A dodecomino in the magnetic field B = 1.5

· · · ■ ·
■ ■ ■ ■ ■
■ ■ ■ ■ ■
· ■ · · ·

These unit squares have the origin at the picture's lower left corner. Bound the lowest eigenvalue λ₁ of the continuum (−i∇ − A)², with curl A = B and hard walls.

Bounds, including that on |A|, are rounded outwards (lower ones down, upper ones up). Percentages come from the printed bounds.

The flux is 1.5×12/2π = 2.86 quanta. Take A = B(−0.6y + 1.2, 0.4x − 1).

hull corner | A/B | squared
(0, 3) | (−0.6, −1) | 1.36
(0, 1) | (0.6, −1) | 1.36
(1, 0) | (1.2, −0.6) | 1.8
(2, 0) | (1.2, −0.2) | 1.48
(5, 1) | (0.6, 1) | 1.36
(5, 3) | (−0.6, 1) | 1.36
(4, 4) | (−1.2, 0.6) | 1.8
(3, 4) | (−1.2, 0.2) | 1.48

So |A| ≤ 1.35B, and by the triangle inequality no √λₙ moves faster than 1.35 per unit of B. If the bound so carried for level n exceeds Ritz value n − 1, Lehmann–Goerisch restores tight lower bounds below n. Each step thus spends at least one level. At B = 0, where Lehmann–Goerisch starts the chain from Liu's bound on a higher level, 2.6370 ≤ λ₁ ≤ 2.6373. Each row carries one bound to the next field, checks it against the Ritz value below it, and encloses λ₁ there.

at the old B | new B | carried bound | Ritz | λ₁
λ₂₁ ≥ 28.85 | 0.05 | (√28.85 − 0.0675)² ≥ 28.12 | λ₂₀ ≤ 27.77 | 2.637 to 2.638
λ₂₀ ≥ 27.51 | 0.06 | (√27.51 − 0.0135)² ≥ 27.36 | λ₁₉ ≤ 26.98 | 2.637 to 2.638
λ₁₉ ≥ 26.74 | 0.14 | (√26.74 − 0.108)² ≥ 25.63 | λ₁₈ ≤ 25.34 | 2.639 to 2.640
λ₁₈ ≥ 25.18 | 0.24 | (√25.18 − 0.135)² ≥ 23.84 | λ₁₇ ≤ 23.63 | 2.643 to 2.645
λ₁₇ ≥ 23.46 | 0.3 | (√23.46 − 0.081)² ≥ 22.68 | λ₁₆ ≤ 22.53 | 2.647 to 2.649
λ₁₆ ≥ 22.31 | 0.33 | (√22.31 − 0.0405)² ≥ 21.92 | λ₁₅ ≤ 21.76 | 2.650 to 2.651
λ₁₄ ≥ 21.39 | 0.44 | (√21.39 − 0.1485)² ≥ 20.03 | λ₁₃ ≤ 19.86 | 2.660 to 2.661
λ₁₃ ≥ 19.84 | 0.7 | (√19.84 − 0.351)² ≥ 16.83 | λ₁₂ ≤ 16.74 | 2.695 to 2.696
λ₁₁ ≥ 16.46 | 0.85 | (√16.46 − 0.2025)² ≥ 14.85 | λ₁₀ ≤ 14.77 | 2.723 to 2.724
λ₉ ≥ 14.41 | 0.96 | (√14.41 − 0.1485)² ≥ 13.30 | λ₈ ≤ 13.19 | 2.747 to 2.748
λ₈ ≥ 13.09 | 1.09 | (√13.09 − 0.1755)² ≥ 11.85 | λ₇ ≤ 11.75 | 2.778 to 2.779
λ₇ ≥ 11.72 | 1.3 | (√11.72 − 0.2835)² ≥ 9.859 | λ₆ ≤ 9.741 | 2.837 to 2.839
λ₅ ≥ 9.636 | 1.5 | (√9.636 − 0.27)² ≥ 8.032 | λ₄ ≤ 7.860 | 2.90315 to 2.90350

After 13 steps with 1716 quintic functions (5.5 s), 2.90315 ≤ λ₁ ≤ 2.90350, a width of 0.13% of the magnetic shift, which is about 2.90350 − 2.6370 = 0.2665. Also 3.851 ≤ λ₂ ≤ 3.853 and 5.720 ≤ λ₃ ≤ 5.721. The Landau bound λ₁ ≥ B reaches 52% of λ₁, and the diamagnetic bound, which is the field-free 2.6370, reaches 91%. Uncertified, the field-free state has the position covariance C ≈ [0.853, 0.054; 0.054, 0.157], so its shift B² det C/tr C ≈ 0.292 in the best linear gauge is 1.10 times the true one.